Ising model on the 1/5-depleted square lattice, with J₁, J₁′, J₂, W and h

The infinite 1/5-depleted square lattice consists of the integer points (x, y) with x + 2y not divisible by 5, with metric R² = x² + y². Each site has a spin σ = ±1, and H = Σ J σᵢσⱼ + Σ W σᵢσⱼσₖ − Σ h σᵢ, counting each pair once, with couplings labelled by symmetry class. W acts on every image of the right triangle (1,0), (2,0), (1,1) (1 per site).

class | R² | example | pairs per site
1 | 1 | (1,0) to (2,0) | 1
1′ | 1 | (0,1) to (1,1) | 1/2
2 | 2 | (1,0) to (0,1), ends share no class-1 neighbours | 1

Bound the ground-state energy per site, E₀, for (J₁, J₁′, J₂, W, h) = (4, 3, −1, 1, 13), (4, −3, 3, 1, 15) and (−8, 7, 1, −2, 4).

With spatial averages M = ⟨σ⟩, C = ⟨σᵢσⱼ⟩ and T = ⟨σᵢσⱼσₖ⟩, the energy per site is E = J₁C₁ + (1/2)J₁′C₁′ + J₂C₂ + WT − hM. An inequality that holds in every state of a small cluster can be averaged over all the cluster's symmetry images. That makes it a linear constraint on these moments in any configuration, periodic or not. Below, a, b, c, … are the values on a cluster's sites, in order, and brackets give the classes of their pairs. Each step adds a constraint that the last optimum violates, and minimizes E again. The steps were picked from a wider search, with the final certificate known.

For (4, 3, −1, 1, 13), E = −13M + 4C₁ + (3/2)C₁′ − C₂ + T. Term by term, E ≥ −41/2 at the moments (M, C₁, C₁′, C₂, T) = (1, −1, −1, 1, −1).
On the pair a (1,0), b (2,0) [in class 1], L₁ = ⟨(1−a)(1−b)⟩ = 1 − 2M + C₁ ≥ 0. It was −2 at the last optimum; now linear programming gives E ≥ −25/2 at (1, 1, −1, 1, −1).
On (0,1), (1,1) [in class 1′], L₂ = ⟨(1−a)(1−b)⟩ = 1 − 2M + C₁′ ≥ 0. It was −2; now E ≥ −19/2 at (1, 1, 1, 1, −1).
On the right triangle a (1,0), b (2,0), c (1,1) [ab in class 1; abc in T], ⟨(1−a)(1+b)(1−c) + (1+a)(1−b)(1−c)⟩ = 2 − 2M − 2C₁ + 2T, so L₃ = 1 − M − C₁ + T ≥ 0. It was −2; now E ≥ −49/6 at (1/3, −1/3, −1/3, 1, −1).
On the square a (1,0), b (2,0), c (1,1), d (2,1), add these lines, whose means follow the arrows:
  ab + ac + bd + cd → 4C₁
  2(abc + abd + acd + bcd) → 8T
Over 2⁴ states the least sum is −4, so L₄ = 1 + C₁ + 2T ≥ 0. It was −4/3; now E ≥ −8 at (1/2, 0, 0, 1, −1/2).
The certificate is E + 8 = (37/8)L₁ + (3/2)L₂ + (3/4)L₃ + (1/8)L₄ + (1 − C₂), in which no term is negative. From above, a search of periodic cells suggests σ = −1 only at (0,−1), (−1,0), (1,0), (0,1), with periods (4,−2), (2,4) (16-site cell). Per cell 8 of 16, 4 of 8 and 0 of 16 pairs are antiparallel, which matches the optimum, so E₀ = −8.
Relative to the ordering energy (a uniformly random configuration’s energy minus this one’s), 8, the gap went 156%, 56%, 19%, 2.1%, 0, and dropping one constraint reopens it to 106% (L₁), 31% (L₂), 19% (L₃) or 2.1% (L₄). As C₁ = (1/4)L₁ − (1/2)L₃ + (1/4)L₄, any configuration within ε of E₀ has −(2/3)ε ≤ C₁ ≤ 2ε.

For (4, −3, 3, 1, 15), E = −15M + 4C₁ − (3/2)C₁′ + 3C₂ + T. With L₁ to L₄, E ≥ −29/2 at (1, 1, 1, −1, 1).
On (1,0), (0,1) [in class 2], L₅ = ⟨(1−a)(1−b)⟩ = 1 − 2M + C₂ ≥ 0. It was −2; now E ≥ −19/2 at (1/2, 0, 1, 0, −1/2).
The certificate is E + 19/2 = (17/4)L₁ + (1/2)L₃ + (1/4)L₄ + 3L₅ + (3/2)(1 − C₁′). Take σ = −1 only where 3x + y ≡ 2, 3 mod 10 (8-site cell). Per cell 4 of 8, 0 of 4 and 4 of 8 pairs are antiparallel, which matches the optimum, so E₀ = −19/2.
Relative to the ordering energy, 19/2, the gap went 53%, 0, and dropping one constraint reopens it to 84% (L₁), 11% (L₃), 3.5% (L₄) or 53% (L₅). For general couplings the multipliers are (2J₁ − 6J₂ − W + 3h)/8 on L₁, (W + h − 2J₁ − 2J₂)/4 on L₃, (2J₁ + 2J₂ + 3W − h)/8 on L₄, J₂ on L₅ and −J₁′/2 on (1 − C₁′). Varying W alone, the proof holds for 1/3 ≤ W ≤ 35. Below 1/3 the structure is beaten by σ = +1 everywhere, with moments (1, 1, 1, 1, 1).

For (−8, 7, 1, −2, 4), E = −4M − 8C₁ + (7/2)C₁′ + C₂ − 2T. With L₁ to L₅, E ≥ −29/2 at (0, 1, −1, −1, 1).
On the sites of L₃, ⟨(1−a)(1+b)(1+c) + (1+a)(1−b)(1+c)⟩ = 2 + 2M − 2C₁ − 2T, so L₆ = 1 + M − C₁ − T ≥ 0. It was −1; now E ≥ −25/2 at (0, 1, −1, −1, 0).
The certificate is E + 25/2 = 3L₂ + 2L₆ + 6(1 − C₁) + (1/2)(1 + C₁′) + (1 + C₂). Take σ = −1 only where 3x + y ≡ 1, 2, 8, 9 mod 10 (8-site cell). Per cell 0 of 8, 4 of 4 and 8 of 8 pairs are antiparallel, which matches the optimum, so E₀ = −25/2.
Relative to the ordering energy, 25/2, the gap went 16%, 0, and dropping one constraint reopens it to 32% (L₂) or 16% (L₆). The simpler choice of σ = +1 everywhere has moments (1, 1, 1, 1, 1), so the certificate's nonzero terms are 1 + C₁′ = 2 and 1 + C₂ = 2, and it lies (1/2)·2 + 2 = 3 above the lower bound.

The searches whose results were kept took 0.4 s.